From DQ towards DQG, one inequality at a time: cis-diazene (HNNH) with its H1–N1–N2–H2 dihedral at 60°, (8e, 8o)

The model geometry is planar C2v, with these bond lengths in Å: N1–N2 1.23; N1–H1, N2–H2 1.04. Angle: H1–N1–N2 113°. Dihedral: H1–N1–N2–H2 0°. From there the two halves turn rigidly about N1–N2, until the dihedral H1–N1–N2–H2 is 60°. H is the Coulomb Hamiltonian of 8 electrons in the 8 natural orbitals of a ¹A CASSCF/cc-pVDZ solution, with 4 inner orbitals (2 a, 2 b) kept full. This finite model is defined by its integrals in double precision, and its lower bounds say nothing about the continuum.

Orbitals (C2 labels; main atomic weights):
1 (a): σ(N1–N2); N 2p 76%, N 2s 15%
2 (a): σ(N–H, N–N); N 2p 73%, H 1s 26%
3 (b): σ(N–H); N 2p 53%, H 1s 42%
4 (b): π(N1–N2); N 2p 95%
5 (a): π*(N1–N2); N 2p 93%
6 (b): σ*(N–H, N–N); H 1s 42%, N 2p 31%
7 (a): σ*(N–H); H 1s 54%, N 2p 26%
8 (b): σ*(N1–N2); N 2p 72%, N 2s 13%

The determinant Φ with occupations |22220000⟩ lies at −109.9418 hartree. E is H's lowest singlet eigenvalue, in millihartree (mEh) from there, and −E will be called the correlation energy. Starting from the DQ lower bound, how much does each short violated inequality of type G buy?

Energy bounds are rounded outwards (lower ones down, upper ones up). The gaps and percentages that follow come from the printed numbers.

⟨H⟩ is linear in the one- and two-electron density matrices (the moments), so its minimum under conditions that every state obeys is a lower bound, here certified in interval arithmetic. The minimizing moments are called the optimum. With annihilators a, occupations n = a†a and their total N, ⟨B†B⟩ ≥ 0 for any linear combination B of monomials aa (D), a†a† (Q) or a†a (G). The moments are spin-invariant, and obey the sum rules ⟨X(N − 8)⟩ = ⟨XS_z⟩ = 0 for X = 1 or a†a.

Full CI (900 ¹A functions) gives a state Ψ with the leading weights |22220000⟩ 0.914, |22202000⟩ 0.041, |21211001⟩ 0.0062, |12211100⟩ 0.0044, |21120110⟩ 0.0044, |12120110⟩ 0.0030 and occupations 1.980, 1.973, 1.972, 1.898, 0.104, 0.027, 0.024, 0.022. Ψ proves E ≤ −141.06 and is numerically exact, so a lower bound's gap to that is its own slack. DQ gives E ≥ −1119.5, a gap of 694% of the correlation energy, and DQG gives E ≥ −153.49 (8.8%, in 0.7 s). Each step below finds a few monomials that expose a violation in the last optimum, imposes the condition on all their combinations (a small block of its matrix), and minimizes again. Progress is given as a share of the way from DQ to DQG. Moments are uncertified, and those of the DQ optimum include the occupations 1.000, 1.000, 1.000, 1.000, 1.000, 1.000, 1.000, 1.000.

Step 1. The optimum violates G on orbitals 4 [π(N1–N2)] and 5 [π*(N1–N2)]. For B = a†₄↑a₅↑, B†B = (1−n₄↑)n₅↑ = n₅↑ − n₄↑n₅↑ has the mean 0.049 in Ψ, but −0.663 in that optimum. Then E ≥ −1098.2, up by 21.3, and 2.2% of the way.

Step 2. The optimum violates G on orbitals 2 [σ(N–H, N–N)], 7 [σ*(N–H)] and 8 [σ*(N1–N2)]. Take B₁ = a†₇↑a₈↓ and B₂ = a†₂↑a₈↓.
rounded mean of | Ψ | after step 1
B₁†B₁ = (1−n₇↑)n₈↓ = n₈↓ − n₇↑n₈↓ | 0.010 | −0.004
B₂†B₂ = (1−n₂↑)n₈↓ = n₈↓ − n₂↑n₈↓ | 0.003 | −0.063
B₁†B₂ = −n₈↓a†₂↑a₇↑ | 0.000 | 0.419
The last column's −0.063 for B₂ is already impossible, and the cross term makes it worse. For B = B₁ − B₂, ⟨B†B⟩ = −0.004 − 0.063 − 2×0.419 = −0.905, against 0.013 in Ψ. Then E ≥ −1097.2, up by 1.0, and 2.3% of the way.

Step 3. The optimum violates G on orbitals 4 [π(N1–N2)] and 5 [π*(N1–N2)]. Take B₁ = a†₅↓a₄↓ and B₂ = a†₄↑a₅↑.
rounded mean of | Ψ | after step 2
B₁†B₁ = n₄↓(1−n₅↓) = n₄↓ − n₄↓n₅↓ | 0.946 | 0.157
B₂†B₂ = (1−n₄↑)n₅↑ = n₅↑ − n₄↑n₅↑ | 0.049 | 0.000
B₁†B₂ = a†₄↓a₅↓a†₄↑a₅↑ = a†₄↑a†₄↓a₅↓a₅↑ | −0.199 | −0.483
In the last column B₂ has a mean square of about zero, which by Cauchy–Schwarz leaves no room for such a cross term. For B = B₁ + B₂, ⟨B†B⟩ = 0.157 + 0.000 − 2×0.483 = −0.809, against 0.597 in Ψ. Then E ≥ −1085.3, up by 11.9, and 3.5% of the way.

Step 4. The optimum violates G on orbitals 3 [σ(N–H)] and 4 [π(N1–N2)]. Take B₁ = a†₄↑a₄↓ and B₂ = a†₄↑a₃↓.
rounded mean of | Ψ | after step 3
B₁†B₁ = (1−n₄↑)n₄↓ = n₄↓ − n₄↑n₄↓ | 0.008 | 0.062
B₂†B₂ = n₃↓(1−n₄↑) = n₃↓ − n₃↓n₄↑ | 0.049 | 0.027
B₁†B₂ = (1 − n₄↑)a†₄↓a₃↓ | 0.001 | −0.222
In the last column the cross term's size exceeds the Cauchy–Schwarz limit √(0.062×0.027) = 0.041. For B = B₁ + B₂, ⟨B†B⟩ = 0.062 + 0.027 − 2×0.222 = −0.355, against 0.059 in Ψ. Then E ≥ −1083.3, up by 2.0, and 3.7% of the way.

Step 5. The optimum violates G on orbitals 2 [σ(N–H, N–N)], 3 [σ(N–H)] and 8 [σ*(N1–N2)]. Take B₁ = a†₂↑a₂↓ and B₂ = a†₃↑a₈↓.
rounded mean of | Ψ | after step 4
B₁†B₁ = (1−n₂↑)n₂↓ = n₂↓ − n₂↑n₂↓ | 0.009 | 0.079
B₂†B₂ = (1−n₃↑)n₈↓ = n₈↓ − n₃↑n₈↓ | 0.001 | 0.023
B₁†B₂ = a†₂↓a₂↑a†₃↑a₈↓ = a†₂↓a†₃↑a₈↓a₂↑ | 0.000 | −0.199
In the last column the cross term's size exceeds the Cauchy–Schwarz limit √(0.079×0.023) = 0.043. For B = B₁ + B₂, ⟨B†B⟩ = 0.079 + 0.023 − 2×0.199 = −0.296, against 0.010 in Ψ. Then E ≥ −1081.3, up by 2.0, and 4.0% of the way.

Step 6. The optimum violates G on orbitals 1 [σ(N1–N2)], 4 [π(N1–N2)] and 5 [π*(N1–N2)]. Take B₁ = a†₄↑a₅↑ and B₂ = a†₄↑a₁↑.
rounded mean of | Ψ | after step 5
B₁†B₁ = (1−n₄↑)n₅↑ = n₅↑ − n₄↑n₅↑ | 0.049 | 0.140
B₂†B₂ = n₁↑(1−n₄↑) = n₁↑ − n₁↑n₄↑ | 0.050 | 0.057
B₁†B₂ = (1 − n₄↑)a†₅↑a₁↑ | 0.000 | −0.230
In the last column the cross term's size exceeds the Cauchy–Schwarz limit √(0.140×0.057) = 0.089. For B = B₁ + B₂, ⟨B†B⟩ = 0.140 + 0.057 − 2×0.230 = −0.263, against 0.099 in Ψ. Then E ≥ −1078.9, up by 2.4, and 4.2% of the way.

Step 7. The optimum violates G on orbitals 2 [σ(N–H, N–N)], 3 [σ(N–H)], 4 [π(N1–N2)] and 5 [π*(N1–N2)]. Take B₁ = a†₅↑a₄↑, B₂ = a†₄↓a₅↓ and B₃ = a†₂↑a₃↑.
rounded mean of | Ψ | after step 6
B₁†B₁ = n₄↑(1−n₅↑) = n₄↑ − n₄↑n₅↑ | 0.946 | 0.460
B₂†B₂ = (1−n₄↓)n₅↓ = n₅↓ − n₄↓n₅↓ | 0.049 | 0.183
B₃†B₃ = (1−n₂↑)n₃↑ = n₃↑ − n₂↑n₃↑ | 0.013 | 0.180
B₁†B₂ = a†₄↑a₅↑a†₄↓a₅↓ = a†₄↑a†₄↓a₅↓a₅↑ | −0.199 | −0.291
B₁†B₃ = a†₄↑a₅↑a†₂↑a₃↑ = a†₂↑a†₄↑a₅↑a₃↑ | 0.000 | 0.246
B₂†B₃ = a†₅↓a₄↓a†₂↑a₃↑ = a†₂↑a†₅↓a₄↓a₃↑ | 0.000 | 0.207
For B = B₁ + B₂ − B₃, the last column gives ⟨B†B⟩ = 0.460 + 0.183 + 0.180 − 2×0.291 − 2×0.246 − 2×0.207 = −0.665, against 0.610 in Ψ. Then E ≥ −1065.5, up by 13.4, and 5.6% of the way.

Step 8. The optimum violates G on orbitals 1 [σ(N1–N2)], 2 [σ(N–H, N–N)], 5 [π*(N1–N2)] and 7 [σ*(N–H)]. Take B₁ = a†₇↓a₅↓ and B₂ = a†₁↑a₂↑.
rounded mean of | Ψ | after step 7
B₁†B₁ = n₅↓(1−n₇↓) = n₅↓ − n₅↓n₇↓ | 0.051 | 0.079
B₂†B₂ = (1−n₁↑)n₂↑ = n₂↑ − n₁↑n₂↑ | 0.010 | 0.006
B₁†B₂ = a†₅↓a₇↓a†₁↑a₂↑ = a†₁↑a†₅↓a₇↓a₂↑ | −0.001 | −0.221
In the last column the cross term's size exceeds the Cauchy–Schwarz limit √(0.079×0.006) = 0.022. For B = B₁ + B₂, ⟨B†B⟩ = 0.079 + 0.006 − 2×0.221 = −0.357, against 0.059 in Ψ. Then E ≥ −1064.4, up by 1.1, and 5.7% of the way.

Step 9. The optimum violates G on orbitals 4 [π(N1–N2)], 5 [π*(N1–N2)], 6 [σ*(N–H, N–N)] and 7 [σ*(N–H)]. Take B₁ = a†₅↑a₆↓ and B₂ = a†₄↑a₇↓.
rounded mean of | Ψ | after step 8
B₁†B₁ = (1−n₅↑)n₆↓ = n₆↓ − n₅↑n₆↓ | 0.011 | 0.152
B₂†B₂ = (1−n₄↑)n₇↓ = n₇↓ − n₄↑n₇↓ | 0.002 | 0.141
B₁†B₂ = a†₆↓a₅↑a†₄↑a₇↓ = −a†₄↑a†₆↓a₇↓a₅↑ | 0.000 | 0.284
In the last column the cross term's size exceeds the Cauchy–Schwarz limit √(0.152×0.141) = 0.146. For B = B₁ − B₂, ⟨B†B⟩ = 0.152 + 0.141 − 2×0.284 = −0.275, against 0.013 in Ψ. Then E ≥ −1062.2, up by 2.2, and 5.9% of the way.

Step 10. The optimum violates G on orbitals 1 [σ(N1–N2)], 2 [σ(N–H, N–N)], 3 [σ(N–H)], 4 [π(N1–N2)], 5 [π*(N1–N2)] and 8 [σ*(N1–N2)]. Take B₁ = a†₈↑a₂↑, B₂ = a†₄↓a₅↓ and B₃ = a†₁↑a₃↑.
rounded mean of | Ψ | after step 9
B₁†B₁ = n₂↑(1−n₈↑) = n₂↑ − n₂↑n₈↑ | 0.983 | 0.557
B₂†B₂ = (1−n₄↓)n₅↓ = n₅↓ − n₄↓n₅↓ | 0.049 | 0.238
B₃†B₃ = (1−n₁↑)n₃↑ = n₃↑ − n₁↑n₃↑ | 0.010 | 0.120
B₁†B₂ = a†₂↑a₈↑a†₄↓a₅↓ = −a†₂↑a†₄↓a₈↑a₅↓ | −0.045 | −0.163
B₁†B₃ = a†₂↑a₈↑a†₁↑a₃↑ = a†₁↑a†₂↑a₈↑a₃↑ | 0.000 | −0.323
B₂†B₃ = a†₅↓a₄↓a†₁↑a₃↑ = a†₁↑a†₅↓a₄↓a₃↑ | 0.000 | −0.222
For B = B₁ + B₂ + B₃, the last column gives ⟨B†B⟩ = 0.557 + 0.238 + 0.120 − 2×0.163 − 2×0.323 − 2×0.222 = −0.501, against 0.952 in Ψ. Then E ≥ −1054.0, up by 8.2, and 6.8% of the way.

Some later steps, taken in the same way:
step | type | the block's lowest eigenvalue | E ≥ | of the way | gap over −E
15 | G | −0.13 | −1029.8 | 9.3% | 630%
20 | G | −0.080 | −1014.2 | 11% | 619%
30 | G | −0.047 | −996.2 | 13% | 606%
40 | G | −0.031 | −986.9 | 14% | 600%

At step 10, withdrawing the block of step 1, 2, 3, 4, 5, 6, 7, 8, 9 or 10 would cost under 0.1, 0.6, under 0.1, under 0.1, 0.7, 1.7, 21.9, 0.3, 4.5 or 8.2 mEh. After step 40, the whole matrix still has an eigenvalue of −2.4 in G.